12 repelling beads joined by 15 springs

Classical beads a to l move in three dimensions. Each of the springs ab, af, bc, bd, bi, de, dk, ef, ek, fg, fl, gh, hi, hj, hk has the energy r²/2, and each of the 66 pairs of beads adds 1/r, r being their distance. Springs can cross. Enclose the lowest energy E₀.

Bounds are rounded outwards (lower ones down, upper ones up), the best c down, and energies in other dimensions up. Gaps come from the printed bounds.

For any w > 0, 1/r ≥ m(w) − wr²/2 with m = (3/2)w^(1/3), and equality at w = 1/r³. Giving each pair a weight w leaves Σ m(w) plus a quadratic form in the positions, with the matrix Ω = L − L(w), where L is the springs' graph Laplacian and L(w) that of the weights. So Ω ⪰ 0 proves E₀ ≥ Σ m(w).

Equal weights. The degrees are 2, 4, 1, 3, 3, 4, 2, 4, 2, 1, 3, 1, and det(λ − L) = λ(λ − 1)(λ² − 4λ + 2)²(λ² − 7λ + 8)(λ² − 7λ + 9)². Its lowest nonzero root, 0.5858, must cover the eigenvalue 12w of L(w), so w = 0.04881 (rounded down) and E₀ ≥ 36.18.

Paths. There are 15, 27, 18, 6 pairs at graph distances D = 1, 2, 3, 4. Try w = c/D³. By Cauchy–Schwarz a pair's r² is at most D times the sum of r² along a shortest path, so it loads each spring there by c/D², shared equally among such paths. The loads, divided by c, are
ab af bi fg gh hi: 1 + 4/4 + 4/9 + (5/2)/16 = 2.6007
bd ef hk: 1 + 5/4 + 3/9 = 2.5833
bc fl hj: 1 + 3/4 + 4/9 + 3/16 = 2.3819
de dk ek: 1 + 2/4 + 3/9 = 1.8333
Loads up to 1 keep Ω ⪰ 0, so c ≈ 0.3845. The unrounded c gives m ≈ 1.0908, 0.5454, 0.3636, 0.2727 and E₀ ≥ 39.26. Testing Ω directly allows c = 0.4911, for 42.60.

Free weights. E is convex in the Gram matrix of the beads, so its minimum in 11 dimensions is easy to find, and its unrounded distances give the best w, here rounded down.
pairs | D | r | w | m
ab af bi fg gh hi | 1 | 1.469 | 0.315 | 1.02061
bc fl hj | 1 | 1.366 | 0.392 | 1.09779
bd ef hk | 1 | 1.469 | 0.315 | 1.02061
de dk ek | 1 | 1.197 | 0.583 | 1.25309
ac al ci gj gl ij | 2 | 2.448 | 0.0681 | 0.61255
ad ae di eg gk ik | 2 | 2.013 | 0.122 | 0.74395
ag ai gi | 2 | 2.346 | 0.0774 | 0.63925
be bk df dh eh fk | 2 | 2.282 | 0.0841 | 0.65719
bf bh fh | 2 | 2.547 | 0.0604 | 0.58853
cd el jk | 2 | 2.584 | 0.0579 | 0.58030
ah bg fi | 3 | 2.852 | 0.0431 | 0.52592
ak dg ei | 3 | 2.619 | 0.0556 | 0.57251
bj bl cf ch fj hl | 3 | 3.782 | 0.0184 | 0.39600
ce ck dj dl ej kl | 3 | 3.538 | 0.0225 | 0.42347
aj cg il | 4 | 4.177 | 0.0137 | 0.35892
cj cl jl | 4 | 4.883 | 0.00859 | 0.30720
Ω has the diagonal 0.723, 2.294, 0.301, 0.948, 0.948, 2.294, 0.723, 2.294, 0.723, 0.301, 0.948, 0.301, and exact elimination finds only the positive pivots 0.723, 1.64, 0.115, 0.556, 0.717, 0.951, 0.461, 1.18, 0.005, 0.002, 0.001. So E₀ ≥ 43.954. Weights of 14 digits (0.01 s) give 43.979835, and with the best of 150 descents in 3D,
43.979835 ≤ E₀ ≤ 43.979836.

Relative to the upper bound, the gap is 18% with equal weights, 11% with paths, 3.1% with the best c and under 0.0001% with free weights. The relaxed optimum spans 3 dimensions (numerically), with Σx² = 18.6, 18.6, 4.95 along its principal axes. The best energies found in 1D (61.2520) and in 2D (45.2264) obey the same bound.